Quantum bond vibrations in a C₁₃H₁₁⁻ skeleton with one six-membered ring and one eight-membered ring

In a Su–Schrieffer–Heeger model without Coulomb terms, 14 π electrons in all, each of spin ½, move on 13 carbon atoms, bonded along 1–2–3–4–5–6–7–8–9–10–11–12–13–2, 4–9. The one-electron matrix h has −t on each of the 14 bonds, and each t is the coordinate of its own untruncated oscillator, with the potential (t − 1)²/κ and the quantum ω. In units of an unstrained bond's hopping, κ = 0.4 and ω = 0.05. Enclose the ground energy E, counted from the free oscillators' zero-point energy.

Bounds are rounded outwards (lower ones down, upper ones up), and both terms of a bond's energy are rounded so as to lower it. The tables' gaps come from the printed numbers.

At t = 1, det(x + h) = x(x − 1)(x + 1)(x¹⁰ − 13x⁸ + 60x⁶ − 118x⁴ + 88x² − 10). The occupied Hückel levels are −2.305, −1.857, −1.590, −1.255, −1.000, −0.370, 0, which give −16.754. A Lewis structure that doubles 2–13, 3–4, 5–6, 7–8, 9–10, 11–12, at t = 1.4, gives E ≤ −6·2.4 = −14.4.

At any geometry the electrons' energy is at least −tr|X| + μ, with X = h − μ, and tr|X| ≤ tr(A + XA⁻¹X)/2 for every matrix A > 0. That is quadratic in the t's, so H lies above a set of softened harmonic oscillators. For μ = 0 and a diagonal A, each atom adds −A/2. A bond gains −ct², with c the mean of 1/A on its two atoms, and its ground energy is −c/(1 − κc) + (ω/2)(√(1 − κc) − 1).
A = 1.9, as in McClelland's bound, gives E ≥ −13·0.95 − 14(0.6667 + 0.0028) = −21.723. Better, take A = 1.3 on the one atom with one bond, 1.8 on the nine atoms with two bonds and 2.2 on the three atoms with three bonds:
one bond of type 1–3: c = 175/286, 1 − κc = 108/143, energy −0.8102 − 0.0033
six bonds of type 2–2: c = 5/9, 1 − κc = 7/9, energy −0.7143 − 0.003
six bonds of type 2–3: c = 50/99, 1 − κc = 79/99, energy −0.633 − 0.0027
one bond of type 3–3: c = 5/11, 1 − κc = 9/11, energy −0.5556 − 0.0024
So E ≥ −(1·1.3 + 9·1.8 + 3·2.2)/2 − 1·0.8135 − 6·0.7173 − 6·0.6357 − 1·0.558 = −21.5395.

From above, relaxing the bonds to t = 1 + κp, with p the bond order, moves the levels to −2.83, −2.30, −1.98, −1.56, −1.26, −0.55, 0, at an elastic cost of 2.111. From the unrounded levels, that determinant gives E ≤ −18.848, and mixing in states with one phonon and one electron–hole pair gives E ≤ −18.865 (20 ms). The unrounded levels' HOMO–LUMO gap goes from 0.370 to 0.548. The tables give upper minus lower bound relative to the upper bound's gain over Hückel, here 2.111. The choice A = |X|, with μ at the Fermi level, makes the inequality exact at one geometry. At the relaxed one its diagonal is 1.07, 2.02, 1.40, 1.96, 1.60, 1.67, 1.65, 1.63, 1.91, 1.57, 1.60, 1.63, 1.53. The first two rows are worked above, and each later bound is a separate certificate with a full matrix A.
A | E ≥ | gap
a number | −21.723 | 135%
by number of bonds | −21.5395 | 127%
|X| with every t ≈ 1.24 | −19.084 | 10%
|X| at the relaxed geometry | −18.933 | 3.2%
optimized (20 ms) | −18.930 | 3.1%

At the relaxed geometry the comparison potential touches the true one and is convex, so for classical nuclei that geometry is the global minimum (to 10⁻⁶ in energy). The optimized A leaves frequencies of 0.60, 0.62, 0.65, 0.68, 0.73, 0.74, 0.77, 0.80, 0.83, 0.86, 0.87, 0.88, 0.89, 0.90 times ω. Against the determinant it loses 0.082, 2.4% of that in the potential's minimum and 97.6% in zero-point energy, while the phonon admixture gains 0.017. Uncertified:
bonds | Hückel p | relaxed t | mean t in the lower bound
1–2 | 0.76 | 1.32 | 1.31
2–3 | 0.49 | 1.19 | 1.19
2–13 | 0.41 | 1.14 | 1.15
3–4 | 0.57 | 1.23 | 1.23
4–5 | 0.56 | 1.22 | 1.22
4–9 | 0.48 | 1.19 | 1.19
5–6 | 0.70 | 1.28 | 1.28
6–7 | 0.62 | 1.24 | 1.24
7–8 | 0.67 | 1.27 | 1.27
8–9 | 0.61 | 1.25 | 1.25
9–10 | 0.48 | 1.18 | 1.18
10–11 | 0.75 | 1.32 | 1.31
11–12 | 0.51 | 1.18 | 1.19
12–13 | 0.78 | 1.33 | 1.32

one change | range of relaxed t | E ≥, relaxed A | E ≥, optimized A | E ≤ | gap
ω = 0.03 | as above | −18.899 | −18.898 | −18.858 | 1.9%
ω = 0.3 | as above | −19.353 | −19.298 | −18.937 | 17%
ω = 0.5 | as above | −19.690 | −19.563 | −18.983 | 26%
ω = 1 | as above | −20.532 | −20.163 | −19.072 | 47%
κ = 0.1 | 1.04 to 1.08 | −17.298 | −17.298 | −17.279 | 3.6%
κ = 0.2 | 1.08 to 1.16 | −17.842 | −17.842 | −17.806 | 3.4%
κ = 0.3 | 1.11 to 1.24 | −18.387 | −18.386 | −18.335 | 3.2%
κ = 1.2 | 1.34 to 2.07 | unstable | −23.340 | −23.165 | 2.7%
κ = 1.5 | 1.39 to 2.37 | unstable | −25.040 | −24.802 | 3.0%